Lowest level of a quantum-well structure with 100 meV barriers

In this cross-section the outer rectangles reach to infinity. The inner columns are 6, 5 and 6 nm wide, and the inner rows, from the top, 3, 8 and 4 nm high.

  1    2    3    4    5
  6   [7]  [8]  [9]  10
 11  [12] [13]  14   15
[16] [17]  18   19   20
 21   22   23   24   25

Brackets mark the well material, with V = 0 and effective mass m = 0.06. Elsewhere V = 100 meV and m = 0.067. Bound the lowest level E of −∇·c∇ + V in the plane, where c = (38.1/m) meV·nm², and its binding energy below the continuum of the quantum wells. Then bound the probabilities of some well-occupied rectangles.

Bounds, including those on the binding energy and probabilities, are rounded outwards (lower ones down, upper ones up). Gaps, binding energies and the probabilities' ranges come from the printed bounds.

In meV and nm, c = 635.0 in the well and 568.7 outside. Motion along any one column or row costs at least that line's one-dimensional lowest level ε.

line | well widths | ε ≥
column 1, 6, 11, 16, 21 | 4 nm | 62.8
column 2, 7, 12, 17, 22 | 15 nm | 15
column 3, 8, 13, 18, 23 | 11 nm | 23
column 4, 9, 14, 19, 24 | 3 nm | 73.9
column 5, 10, 15, 20, 25 | no well | 100
row 1, 2, 3, 4, 5 | no well | 100
row 6, 7, 8, 9, 10 | 17 nm | 12.4
row 11, 12, 13, 14, 15 | 11 nm | 23
row 16, 17, 18, 19, 20 | unbounded | 0
row 21, 22, 23, 24, 25 | no well | 100

The outermost lines put the continuum's edge between 62.8348 and 62.8349. With ε as the potential along the other axis, and the smaller c throughout, the adiabatic bound is E ≥ 35.1 by columns and 30.3 by rows. Hard walls around an 11×11 nm rectangle give E ≤ 635.0×2π²/121 ≤ 103.6, too high to show binding.

Hersch's method gives each shared border its own number p, and adds p∫ψ² over that border to the energy on one side and −p∫ψ² on the other, which changes nothing in total. Each rectangle then separates into intervals with these Robin coefficients at their ends (c∂ψ/∂n + pψ = 0), and E is at least the lowest rectangle's level. The table gives each interval's two coefficients and its ground state, with rounded constants and coordinates measured within the rectangle, and adds up the exact levels, each rounded down.

rectangle | x ends: ground state | y ends: ground state | level ≥
1 | (open, −134): exp(0.236x) | (−130, open): exp(−0.229y) | 100 − 31.6 − 29.8 = 38.6
2 | (134, 0): cos(0.162(6−x)) | (−208, open): exp(−0.366y) | 100 + 14.8 − 76.1 = 38.7
3 | (0, 74): cos(0.146x) | (−204, open): exp(−0.359y) | 100 + 12.0 − 73.2 = 38.8
4 | (−74, 162): sinh(0.0930(6−x) + 0.34) | (−178, open): exp(−0.313y) | 100 − 5.0 − 55.8 = 39.2
5 | (−162, open): exp(−0.285x) | (−92, open): exp(−0.162y) | 100 − 46.2 − 14.9 = 38.9
6 | (open, −210): exp(0.369x) | (−44, 130): cos(0.168y + 0.43) | 100 − 77.6 + 16.1 = 38.5
7 | (210, 6): sin(0.185x + 0.51) | (−74, 208): sin(0.163(3−y) + 0.46) | 21.7 + 16.8 = 38.5
8 | (−6, 118): cos(0.160x + 0.059) | (−62, 204): sin(0.187(3−y) + 0.53) | 16.2 + 22.3 = 38.5
9 | (−118, 246): sinh(0.167(6−x) + 0.46) | (26, 178): cos(0.297y − 0.14) | −17.7 + 56.1 = 38.4
10 | (−246, open): exp(−0.433x) | (56, 92): cos(0.284y − 0.33) | 100 − 106.5 + 45.8 = 39.3
11 | (open, −174): exp(0.306x) | (−64, 44): cosh(0.120(8−y) + 0.77) | 100 − 53.3 − 8.2 = 38.5
12 | (174, 24): cos(0.192x − 0.96) | (66, 74): cos(0.155y − 0.59) | 23.4 + 15.1 = 38.5
13 | (−24, 192): sin(0.168(5−x) + 0.51) | (158, 62): cos(0.180y − 0.94) | 18.0 + 20.6 = 38.6
14 | (−192, 178): cosh(0.338(6−x) + 1.6) | (120, −26): sin(0.0870y + 0.39) | 100 − 65.0 + 4.3 = 39.3
15 | (−178, open): exp(−0.313x) | (66, −56): sinh(0.0940y + 1.1) | 100 − 55.8 − 5.1 = 39.1
16 | (open, −86): exp(0.135x) | (180, 64): cos(0.282y − 0.79) | −11.7 + 50.6 = 38.9
17 | (86, 106): cos(0.209x − 0.58) | (216, −66): sin(0.134y + 0.38) | 27.6 + 11.3 = 38.9
18 | (−106, 148): sinh(0.174(5−x) + 0.81) | (162, −158): sinh(0.277y + 2.1) | 100 − 17.2 − 43.7 = 39.1
19 | (−148, 184): sinh(0.258(6−x) + 1.1) | (144, −120): sinh(0.202y + 1.1) | 100 − 37.8 − 23.2 = 39.0
20 | (−184, open): exp(−0.324x) | (110, −66): sinh(0.0531y + 0.28) | 100 − 59.6 − 1.7 = 38.7
21 | (open, −48): exp(0.0844x) | (open, −180): exp(0.317y) | 100 − 4.1 − 57.0 = 38.9
22 | (48, 98): cos(0.191x − 0.42) | (open, −216): exp(0.380y) | 100 + 20.8 − 82.1 = 38.7
23 | (−98, 120): sinh(0.164(5−x) + 1.0) | (open, −162): exp(0.285y) | 100 − 15.4 − 46.2 = 38.4
24 | (−120, 150): sinh(0.207(6−x) + 1.1) | (open, −144): exp(0.253y) | 100 − 24.4 − 36.5 = 39.1
25 | (−150, open): exp(−0.264x) | (open, −110): exp(0.193y) | 100 − 39.6 − 21.3 = 39.1

Hence E ≥ 38.4, set by rectangles 9 and 23. Subdividing tightens this. Each row below uses the optimal p on its grid for the lower bound, and Rayleigh–Ritz with piecewise biquadratic functions for the upper one. Those end in exponential tails.

parts per inner side | per open side | numbers p | lower | upper | gap/binding | time
1 | 1 | 40 | 38.71 | 40.20 | 6.3% | 8 ms
2 | 2 | 180 | 39.15 | 39.52 | 1.6% | 20 ms
4 | 4 | 760 | 39.288 | 39.348 | 0.26% | 70 ms
8 | 8 | 3120 | 39.323 | 39.338 | 0.064% | 0.3 s
16 | 17 | 13284 | 39.3333 | 39.3367 | 0.014% | 1.5 s

It binds by 23.4981 to 23.5016 meV (the table divides by the first), where the adiabatic bound allows 27.8 and the certificate 24.5.

Add a potential ±v where the ground state has probability P. As a trial state it gives E(±v) ≤ E ± vP, so with E ≤ 39.3367, Hersch's lower bounds on E(+v) and E(−v) confine P.

place | v | E(+v) ≥ | E(−v) ≥ | proved range of P | best trial state
12 | 2 | 40.0386 | 38.5952 | 35.0% to 37.1% | 36.1%
13 | 2 | 39.8040 | 38.8312 | 23.3% to 25.3% | 24.3%
17 | 2 | 39.4766 | 39.1661 | 6.9% to 8.6% | 7.8%
7 | 5 | 39.6495 | 38.9797 | 6.2% to 7.2% | 6.7%
the barrier | 2 | 39.6293 | 39.0121 | 14.6% to 16.3% | 15.4%